Casimir inequalities for the spin-(1, ½, ½) Heisenberg distorted diamond chain

Each cell n ∈ ℤ has spins aₙ, bₙ and cₙ of lengths 1, ½ and ½ (ħ = 1), and

H = Σₙ [−2 (aₙ·bₙ + cₙ·aₙ₊₁) + bₙ·cₙ + 2 (aₙ·cₙ + bₙ·aₙ₊₁)].

Bound the ground-state energy per cell, e, in exact rationals by adding angular momenta.

Bounds and percentage ranges are rounded outwards (lower ends down, upper ends up). The gap and percentages come from the printed bounds.

Averaged over n, let x = ⟨aₙ·bₙ + cₙ·aₙ₊₁⟩/2, y = ⟨bₙ·cₙ⟩ and z = ⟨aₙ·cₙ + bₙ·aₙ₊₁⟩/2, so that e = −4x + y + 4z. A block here is two groups of spins, with one coupling inside each and one between them. The pairs in a group of total length A add up to [A(A + 1) − Σs(s + 1)]/2, and groups of lengths A ≥ B have a scalar product in [−B(A + 1), AB]. A block's lowest level, averaged over its images under the lattice's symmetries, is a linear inequality on the means, and a linear program combines these.

Single bonds give x ≤ 1/2, y ≥ −3/4 and z ≥ −1, so e ≥ −2 − 3/4 − 4 = −27/4 = −6.75.

Blocks of three spins:
- c₁·(a₁ + b₁) ≥ −½×(3/2 + 1), so y + z ≥ −5/4 (the last optimum had −7/4).
Then e = −4x + (y + z) + 3z ≥ −2 − 5/4 − 3 = −25/4 = −6.25. An optimal point is x = 1/2, y = −1/4, z = −1. Such blocks of four, five or six gain nothing in x, y and z alone.

All two-group blocks of up to six among seven consecutive spins (ordered a₁, b₁, c₁, a₂, …), with 12 unknowns, stay at −25/4.

From above, take products of blocks in which two groups at full length are coupled to their least total spin. The projection theorem gives the moments, and a bond between blocks has their product. Periods of 1, 2 and 3 cells were searched.
- Single spins, repeated every two cells: point a₁, b₁, c₂ up and c₁, a₂, b₂ down. Then x = 1/2, y = −1/4 and z = −1/2, so e ≤ −17/4 = −4.25.
- Pairs: nothing lower was found.
- Up to five spins: nothing lower was found.

Numerically, weighted clusters of 11 spins certify e ≥ −5.349 (0.5 s for the best cluster tried), and a matrix-product state of bond dimension 32 certifies e ≤ −5.294 (0.7 s). The gap between the rational bounds −25/4 and −17/4 is 2.00, about 38% of |e| ≈ 5.294. By the numerical bounds, the rational lower bound's own error is 45 to 48% of that gap.

The matrix-product state has x = 0.417, y = −0.317 and z = −0.827 (uncertified). Its excess over −25/4 is the sum of each inequality's slack times its multiplier:

inequality | slack | multiplier | product
x ≤ 1/2 | 0.083 | 4 | 0.332
y + z ≥ −5/4 | 0.106 | 1 | 0.106
z ≥ −1 | 0.173 | 3 | 0.519

These products, from the rounded means, add up to 0.957.

With coupling J on the z bonds, e = −4x + y + 2Jz. The inequalities above give:

J | optimal x, y, z | e ≥
0 to 1/2 | 1/2, −3/4, −1/2 | −11/4 − J
1/2 to 8 | 1/2, −1/4, −1 | −9/4 − 2J